Order of two Bloch levels at H in a body-centred cubic lattice with space group Ia3̄d

A particle in the infinite continuum has H = −∇² + V, with

V = −C₁ + 0.4 C₂
C₁ = sin 2x cos y sin z + cyclic
C₂ = cos 4x + cos 4y + cos 4z

Lengths are in units of a/2π and energies of (2πħ/a)²/2m, for a cube of side a. Reciprocal vectors G = (h, j, l) have integer entries with h + j + l even, and |G|² = h² + j² + l².

At Bloch vector k = (1, 0, 0), sector A is odd under (x, y, z) → (−y + π/2, −x + π/2, −z + π/2) and (y + π/2, −x + π/2, z + 3π/2). Sector B is odd under (−x, y, z + π) and (−y, −z + π, x). Bound their lowest levels, E_A and E_B, and Δ = E_B − E_A. “+ cyclic” adds the two images, under x → y → z → x, of all the terms before it in its sum.

Bounds are rounded outwards (lower ones down, upper ones up), and each term in a sum's upper bound is rounded up. Percentages, and bounds on Δ for this V, come from the printed numbers.

Term by term V ≥ −(1×3 + 0.4×3) = −4.2, and subdividing the cell proves V ≥ v = −2.71.

Sector A has symmetrized waves of kinetic energy 1, 3, 5, …, of which ten are needed.

function | kinetic energy t | mean square
f₁ = sin x − cos y | 1 | 1
f₂ = cos x cos y sin z − sin x sin y cos z | 3 | 1/4
f₃ = sin 2x sin z − sin 2y cos z | 5 | 1/2
f₄ = sin 3x + cos 3y | 9 | 1
f₅ = cos 2x sin 2y cos z + sin 2x cos 2y sin z | 9 | 1/4
f₆ = sin 2x sin y sin 2z − cos x sin 2y sin 2z | 9 | 1/4
f₇ = cos 3x cos y sin z + sin x sin 3y cos z | 11 | 1/4
f₈ = cos 4x cos y − sin x cos 4y | 17 | 1/2
f₉ = sin x cos 4z − cos y cos 4z | 17 | 1/2
f₁₀ = sin 5x − cos 5y | 25 | 1

C₁f₁ = (1/2) f₂ − (1/2) f₃ − (1/2) f₅ + (1/2) f₆ − (1/2) f₇
C₂f₁ = −(1/2) f₄ − f₈ + f₉ + (1/2) f₁₀
Vf₁ = −0.5 f₂ + 0.5 f₃ − 0.2 f₄ + 0.5 f₅ − 0.5 f₆ + 0.5 f₇ − 0.4 f₈ + 0.4 f₉ + 0.2 f₁₀

So f₁ has energy θ = 1, and squared couplings (after normalization) w₂ = 0.5²/4 = 0.0625, w₃ = 0.5²/2 = 0.125, w₄ = 0.2² = 0.04, w₅ = 0.5²/4 = 0.0625, w₆ = 0.5²/4 = 0.0625, w₇ = 0.5²/4 = 0.0625, w₈ = 0.4²/2 = 0.08, w₉ = 0.4²/2 = 0.08 and w₁₀ = 0.2² = 0.04. Orthogonal to f₁, H ≥ t + v ≥ 3 − 2.71 = 0.29. By the Schur complement, any E below 0.29 with Σ w/(t + v − E) ≤ θ − E is a lower bound. At E = 0.19 the sum is 0.0625/0.1 + 0.125/2.1 + 0.165/6.1 + 0.0625/8.1 + 0.16/14.1 + 0.04/22.1 ≤ 0.625 + 0.060 + 0.028 + 0.008 + 0.012 + 0.002 = 0.735, and θ − E = 0.81, so E_A ≥ 0.19. Temple's inequality gives nothing from f₁, since 0.29, the bound on the sector's second level, doesn't exceed θ. V averages 0 in f₂, so f₁ + u f₂ has energy (1 − 0.25 u + 0.75 u²)/(1 + 0.25 u²), and u = 0.25 gives E_A ≤ 0.97.

Sector B starts at t = 3, 5, 9, …, of which seven are needed.

function | t | mean square
g₁ = cos x cos y cos z | 3 | 1/8
g₂ = cos(2x + y) − cos(2x − y) + cyclic | 5 | 3
g₃ = cos 2x sin 2y sin z + cyclic | 9 | 3/8
g₄ = cos 3x cos y cos z + cyclic | 11 | 3/8
g₅ = cos(3x + 2z) − cos(3x − 2z) + cyclic | 13 | 3
g₆ = sin 3x cos 2y sin 2z + cyclic | 17 | 3/8
g₇ = cos 5x cos y cos z + cyclic | 27 | 3/8

C₁g₁ = −(1/16) g₂ + (1/8) g₃ − (1/16) g₅ + (1/8) g₆
C₂g₁ = (1/2) g₄ + (1/2) g₇
Vg₁ = 0.0625 g₂ − 0.125 g₃ + 0.2 g₄ + 0.0625 g₅ − 0.125 g₆ + 0.2 g₇

Here θ = 3, and w₂ = 0.0625²×24 = 0.09375, w₃ = 0.125²×3 = 0.046875, w₄ = 0.2²×3 = 0.12, w₅ = 0.0625²×24 = 0.09375, w₆ = 0.125²×3 = 0.046875 and w₇ = 0.2²×3 = 0.12. E must stay below 5 − 2.71 = 2.29. At E = 2.16 the sum is 0.09375/0.13 + 0.046875/4.13 + 0.12/6.13 + 0.09375/8.13 + 0.046875/12.13 + 0.12/22.13 ≤ 0.722 + 0.012 + 0.020 + 0.012 + 0.004 + 0.006 = 0.776, and θ − E = 0.84, so E_B ≥ 2.16. Temple fails, as 2.29 ≤ θ. V averages −0.7 in g₂, so g₁ + u g₂ has energy (3 + 3 u + 103.2 u²)/(1 + 24 u²), and u = −0.046 gives E_B ≤ 2.94.

So far 1.19 ≤ Δ ≤ 2.75, which already puts A lower. Now let P project on a sector's n functions of least kinetic energy, listed above or not. Ritz's upper bound ignores the rest. Schur's lower bound keeps the couplings to them, but lowers V to −2.71 among them. Aronszajn's lowers W = V + 2.71 ≥ 0 to WP(PWP)⁻¹PW, and also bounds the second level, which Temple's inequality needs.

sector | n | Ritz (upper) | Schur | Aronszajn | Temple | (upper − best lower)/splitting | time
A | 1 | 1.00 | 0.19 | 0.22 | no bound | 39% | 4 ms
A | 5 | 0.934 | 0.873 | 0.875 | 0.692 | 3.0% | 4 ms
A | 12 | 0.902 | 0.885 | 0.885 | 0.787 | 0.85% | 4 ms
A | 30 | 0.8899 | 0.8876 | 0.8876 | 0.8665 | 0.12% | 7 ms
A | 74 | 0.8878679 | 0.8878648 | 0.8878648 | 0.8877946 | 0.00016% | 15 ms
B | 1 | 3.00 | 2.16 | 2.20 | −5.35 | 40% | 3 ms
B | 3 | 2.927 | 2.862 | 2.865 | 2.565 | 3.1% | 2 ms
B | 7 | 2.8852 | 2.8781 | 2.8781 | 2.7833 | 0.36% | 2 ms
B | 16 | 2.87898 | 2.87884 | 2.87884 | 2.87605 | 0.0070% | 3 ms
B | 36 | 2.87885824 | 2.87885764 | 2.87885764 | 2.87883409 | 3.0×10⁻⁵% | 5 ms

Hence 1.99098974 ≤ Δ ≤ 1.99099344, and A is lower. Among all the levels at this k (uncertified), E_A is shared by bands 1 to 6 and E_B is shared by bands 7 and 8.

First-order perturbation theory gives Δ = 2. Second order gives 1 − 0.0625/2 − 0.125/4 − 0.165/8 − 0.0625/10 − 0.16/16 − 0.04/24 ≈ 0.899 for A, which is provably too high, by about 0.56% of |Δ|. For B it gives 3 − 0.09375/2 − 0.046875/6 − 0.12/8 − 0.09375/10 − 0.046875/14 − 0.12/24 ≈ 2.913, which is provably too high, by about 1.7% of |Δ|.

By Hellmann–Feynman, ⟨C⟩ is a level's slope in that term's amplitude. Every term has mean 0 in f₁ and g₁. The means in the converged states are uncertified, and the last column is proved.

term | mean in state A | in state B | Δ without the term
C₁ | 0.19 | 0.22 | [1.99, 2.00]
C₂ | −0.10 | −0.16 | [2.00, 2.01]